SU(4) electrons at fillings 1/3, 4/5 and 7/3 of the lowest Landau level, with Rytova–Keldysh screening

Electrons with four degenerate flavours on the infinite plane are confined to the lowest Landau level, with ν particles per flux quantum. Lengths are in magnetic lengths ℓ, and energies in e²/ℓ. The sheet is polarizable, with screening length 1. The pair potential is v(r) = ∫₀^∞ exp(−z) dz/√(r² + z²), with transform v̂(k) = 2π/(k(1 + k)). We bound ε, the least interaction energy per particle less the uniform mean field, over all flavour states, in this projected model.

Bounds are rounded outwards: lower ones and their terms down, and upper ones (the trial states' energies) up. Gaps and percentages come from the printed numbers.

The guiding centres Rⱼ have a structure factor s = ⟨|Σⱼ exp(ik·Rⱼ)|²⟩/N ≥ 0, averaged over angles and without the mean density's peak. Write x = k² and [f] = ∫s f exp(−x/2) dx. A particle has on average aₘ = 2ν − 2(−1)ᵐ + [Lₘ] ≥ 0 partners of relative angular momentum m, with Laguerre's Lₘ(x). Swapping a pair's flavours gives −(−1)ᵐ, so the SU(4) generators' structure factor, also nonnegative, has moments [Lₘ]′ = 15/2 − (5/4)aₘ for even m and −15/2 + (3/4)aₘ for odd m. Pairs of holes can't be negative in number either, so aₘ ≥ 20 − 40/ν for odd m and 12 − 24/ν for even m. With U = v̂/(4π), ε = ε₀ + [U]/2, where ε₀ = −½∫U exp(−x/2) dx = −0.38532, rounded down. Since s ≥ 0, any W ≤ U has [W] ≤ [U], and any Y ≥ 0 has [Y] ≥ 0. A certificate is a W whose moment the constraints bound from below. Interval arithmetic proves each inequality for all x > 0.

ν = 1/3.
W = 0.163L₀ + 0.029L₁ = 0.192 − 0.029x ≤ U

x | 0.5 | 1 | 2 | 3 | 4 | 7 | 10 | 15
U | 0.4142 | 0.2500 | 0.1464 | 0.1057 | 0.0833 | 0.0518 | 0.0380 | 0.0265
W | 0.1775 | 0.1630 | 0.1340 | 0.1050 | 0.0760 | −0.0110 | −0.0980 | −0.2430

So [W] = 0.268 − 0.384ν + 0.163a₀ + 0.029a₁, and ε ≥ −0.38532 + 0.07000 = −0.31532.

ν = 4/5.
W = 0.053L₀ + 0.0006L₃ = 0.0536 − 0.0018x + 0.0018x²/2 − 0.0006x³/6 ≤ U

x | 0.5 | 1 | 2 | 3 | 4 | 7.7 | 10 | 15
U | 0.4142 | 0.2500 | 0.1464 | 0.1057 | 0.0833 | 0.0477 | 0.0380 | 0.0265
W | 0.0529 | 0.0526 | 0.0528 | 0.0536 | 0.0544 | 0.0474 | 0.0256 | −0.1084

So [W] = 0.1048 − 0.1072ν + 0.053a₀ + 0.0006a₃, and ε ≥ −0.38532 + 0.00952 = −0.37580.

ν = 7/3. No short certificate was found that gains much.

Upper bounds come from Hartree–Fock states with full flavours and one partly filled. Uniform occupation f of a flavour gives its particles fε₀.

State | ν = 1/3 | ν = 4/5 | ν = 7/3
uniform occupation | −0.1284 | −0.3082 | −0.3486
stripes | −0.2595 (period 4.5) | −0.3433 (period 5.2) | −0.3673 (period 4.5)
triangular Wigner crystal | −0.2810 | −0.3510 (of holes) | −0.3704
triangular crystal of 2-particle bubbles | −0.2568 | −0.3369 (of holes) | −0.3669

Optimized lower bounds follow, first from the pair constraints up to a given m, and last with one group of them left out.

Constraints | ν = 1/3 | ν = 4/5 | ν = 7/3 | Time
s ≥ 0 alone | −0.3854 | −0.3854 | −0.3854 | –
m ≤ 1 | −0.3149 | −0.3778 | −0.3854 | 0.05 s
m ≤ 3 | −0.3083 | −0.3758 | −0.3854 | 0.05 s
m ≤ 5 | −0.3083 | −0.3752 | −0.3854 | 0.07 s
m ≤ 7 | −0.3083 | −0.3752 | −0.3854 | 0.08 s
m ≤ 11 | −0.3080 | −0.3751 | −0.3854 | 0.1 s
m ≤ 15 | −0.3080 | −0.3751 | −0.3854 | 0.2 s
m ≤ 19 | −0.3080 | −0.3751 | −0.3854 | 0.2 s
m ≤ 19 without aₘ ≥ 0 | −0.3854 | −0.3854 | −0.3854 | –
m ≤ 19 without the flavour channel | −0.3080 | −0.3751 | −0.3854 | –
m ≤ 19 without hole pairs | – | – | −0.3854 | –

With gaps relative to the best trial energy:
At ν = 1/3, −0.3080 ≤ ε ≤ −0.2810 (9.6%); at maximal polarization, the pair constraints of the one partly filled flavour give ε ≥ −0.3073.
At ν = 4/5, −0.3751 ≤ ε ≤ −0.3510 (6.9%); at maximal polarization, the pair constraints of the one partly filled flavour give ε ≥ −0.3543.
At ν = 7/3, −0.3854 ≤ ε ≤ −0.3704 (4.0%); at maximal polarization, the pair constraints of the one partly filled flavour give ε ≥ −0.3742.

The first amplitudes at the relaxations' optima are uncertified, and 0 means under 0.0005. They're left out for ν = 7/3.

m | 0 | 1 | 2 | 3 | 4 | 5 | 6 | 7
pseudopotential Vₘ | 0.605 | 0.386 | 0.305 | 0.260 | 0.231 | 0.209 | 0.193 | 0.180
ν = 1/3: aₘ with pair constraints | 0 | 0 | 0 | 0 | 0.49 | 5.36 | 0.12 | 0
in the best trial state | 0 | 0.28 | 0 | 1.40 | 0 | 2.08 | 0 | 1.52
ν = 4/5: aₘ with pair constraints | 0 | 1.13 | 4.79 | 0 | 0 | 0 | 3.29 | 6.40
in the best trial state | 0 | 3.00 | 0 | 3.04 | 0 | 3.18 | 0 | 3.35